24 free fermions in a floor plan of six rectangles

A · · B
C D E F

The lettered columns are 3, 1, 2 and 1 wide, and the rows, from the top, 2 and 3 high. Spinless fermions fill the lowest 24 levels λₙ of the continuum −∇² in their union, which has hard walls. Bound each level and the total energy. Is Weyl's two-term formula a bound?

Bounds are rounded outwards (lower ones down, upper ones up). Gaps and percentages come from the printed numbers.

With area 29, the Li–Yau bound on the sum is 2π×24²/29 ≥ 124.7. Cutting the region into rectangles, and freeing each side that isn't entirely wall, lowers every level. A rectangle's levels are π² times the sum of (half-waves/length)² along x and y:

piece | size | hard on | levels/π²
A | 3×2 | left, right, top | (1/3)² + (1/4)² = 25/144; (2/3)² + (1/4)² = 73/144; (1/3)² + (3/4)² = 97/144; (2/3)² + (3/4)² = 145/144; 1 + (1/4)² = 17/16; too high: 1 + (3/4)² = 25/16
B | 1×2 | left, right, top | 1 + (1/4)² = 17/16; too high: 1 + (3/4)² = 25/16
CDEF | 7×3 | left, right, bottom | (1/7)² + (1/6)² = 85/1764; (2/7)² + (1/6)² = 193/1764; (3/7)² + (1/6)² = 373/1764; (1/7)² + (1/2)² = 53/196; (2/7)² + (1/2)² = 65/196; (4/7)² + (1/6)² = 625/1764; (3/7)² + (1/2)² = 85/196; (5/7)² + (1/6)² = 949/1764; (4/7)² + (1/2)² = 113/196; (1/7)² + (5/6)² = 1261/1764; (5/7)² + (1/2)² = 149/196; (6/7)² + (1/6)² = 1345/1764; (2/7)² + (5/6)² = 1369/1764; (3/7)² + (5/6)² = 1549/1764; (6/7)² + (1/2)² = 193/196; (4/7)² + (5/6)² = 1801/1764; 1 + (1/6)² = 37/36; (5/7)² + (5/6)² = 2125/1764; too high: 1 + (1/2)² = 5/4

Hard partitions raise every level:

piece | size | levels/π²
AC | 3×5 | (1/3)² + (1/5)² = 34/225; (1/3)² + (2/5)² = 61/225; (1/3)² + (3/5)² = 106/225; (2/3)² + (1/5)² = 109/225; (2/3)² + (2/5)² = 136/225; (1/3)² + (4/5)² = 169/225; (2/3)² + (3/5)² = 181/225; 1 + (1/5)² = 26/25; (2/3)² + (4/5)² = 244/225; (1/3)² + 1 = 10/9; 1 + (2/5)² = 29/25; 1 + (3/5)² = 34/25; (2/3)² + 1 = 13/9; too high: (1/3)² + (6/5)² = 349/225
B | 1×2 | 1 + (1/2)² = 5/4; too high: 1 + 1 = 2
DEF | 4×3 | (1/4)² + (1/3)² = 25/144; (1/2)² + (1/3)² = 13/36; (1/4)² + (2/3)² = 73/144; (3/4)² + (1/3)² = 97/144; (1/2)² + (2/3)² = 25/36; (3/4)² + (2/3)² = 145/144; (1/4)² + 1 = 17/16; 1 + (1/3)² = 10/9; (1/2)² + 1 = 5/4; 1 + (2/3)² = 13/9; too high: (3/4)² + 1 = 25/16

Crouzeix–Raviart levels μₙ on triangles of diameter at most h give 1/λₙ ≤ 1/μₙ + (0.1893h)² (Liu). This proves λ₂₆ ≥ 14.3, which lets the Lehmann–Goerisch method turn 25 piecewise polynomial Ritz functions into lower bounds. Level by level, there are four lower bounds and two upper ones:

n | ≥ cut | ≥ enclosing 7×5 box | ≥ Liu | ≥ Lehmann | ≤ Ritz | ≤ partitioned
1 | 0.47 | 0.59 | 1.07 | 1.08265 | 1.08266 | 1.50
2 | 1.07 | 1.20 | 1.61 | 1.61690 | 1.61691 | 1.72
3 | 1.71 | 1.78 | 2.33 | 2.34117 | 2.34118 | 2.68
4 | 2.08 | 2.20 | 2.92 | 2.93227 | 2.93228 | 3.57
5 | 2.66 | 2.38 | 4.03 | 4.05454 | 4.05455 | 4.65
6 | 3.27 | 3.39 | 4.26 | 4.28601 | 4.28602 | 4.79
7 | 3.49 | 3.61 | 4.84 | 4.86496 | 4.86497 | 5.01
8 | 4.28 | 3.75 | 5.19 | 5.22727 | 5.22729 | 5.97
9 | 5.00 | 4.35 | 5.92 | 5.96412 | 5.96413 | 6.65
10 | 5.30 | 4.80 | 6.15 | 6.19710 | 6.19712 | 6.86
11 | 5.69 | 5.36 | 7.11 | 7.17253 | 7.17255 | 7.42
12 | 6.64 | 5.43 | 7.36 | 7.42772 | 7.42774 | 7.94
13 | 7.05 | 6.51 | 8.13 | 8.20265 | 8.20267 | 9.94
14 | 7.50 | 6.61 | 8.62 | 8.70826 | 8.70830 | 10.27
15 | 7.52 | 6.77 | 9.65 | 9.76491 | 9.76497 | 10.49
16 | 7.65 | 7.12 | 10.05 | 10.18543 | 10.18553 | 10.71
17 | 8.66 | 7.64 | 10.35 | 10.45814 | 10.45819 | 10.97
18 | 9.71 | 8.12 | 10.52 | 10.63540 | 10.63546 | 10.97
19 | 9.93 | 8.58 | 10.83 | 10.95245 | 10.95252 | 11.45
20 | 10.07 | 8.83 | 11.20 | 11.33820 | 11.33830 | 12.34
21 | 10.14 | 9.53 | 11.75 | 11.88765 | 11.88779 | 12.34
22 | 10.48 | 10.07 | 11.80 | 11.94149 | 11.94162 | 13.43
23 | 10.48 | 10.26 | 12.85 | 13.02546 | 13.02582 | 14.26
24 | 11.88 | 10.67 | 13.52 | 13.70526 | 13.70623 | 14.26

Below, bracketing sums the cut and partitioned columns, and the finer Liu row and the last row sum theirs. The other rows are separate runs. Rows with a polynomial degree use Lehmann–Goerisch and Ritz, on meshes that are plain or graded towards the re-entrant corners. Liu's totals are compared with the last upper bound.

method | size | total ≥ | total ≤ | gap/upper | time
bracketing | 3 and 3 pieces | 152 | 201 | 24% | –
Liu, h = 0.56 | 700 edges | 159.6 | – | 13% | 90 ms
Liu, h = 0.14 | 11584 edges | 182.0 | – | 1.1% | 1.9 s
degree 2 | 213 functions | no bound, as Ritz value 25 is 14.98 | 191.1 | – | 10 ms
degree 3 | 502 functions | 181.3 | 184.4 | 1.7% | 40 ms
degree 3, graded | 706 functions | 182.1 | 184.3 | 1.2% | 70 ms
degree 5, graded | 2606 functions | 183.9725 | 183.9748 | 0.0013% | 0.2 s

With perimeter 28, Weyl's (29λ − 28√λ)/(4π) = n − 1/2 gives 1.33, 2.02, 2.66, 3.26, 3.84, 4.41, 4.97, 5.52, 6.06, 6.60, 7.13, 7.65, 8.18, 8.70, 9.21, 9.73, 10.2, 10.7, 11.3, 11.8, 12.3, 12.8, 13.3, 13.8. It is over 0.6% too high for n = 1, 2, 3, 4, 6, 7, 8, 9, 10, 12, 18, 19, 20, 21, 22, 23 and 24 and over 0.6% too low for n = 5, 15, 16 and 17, so it bounds the levels from neither side. Its total is 187.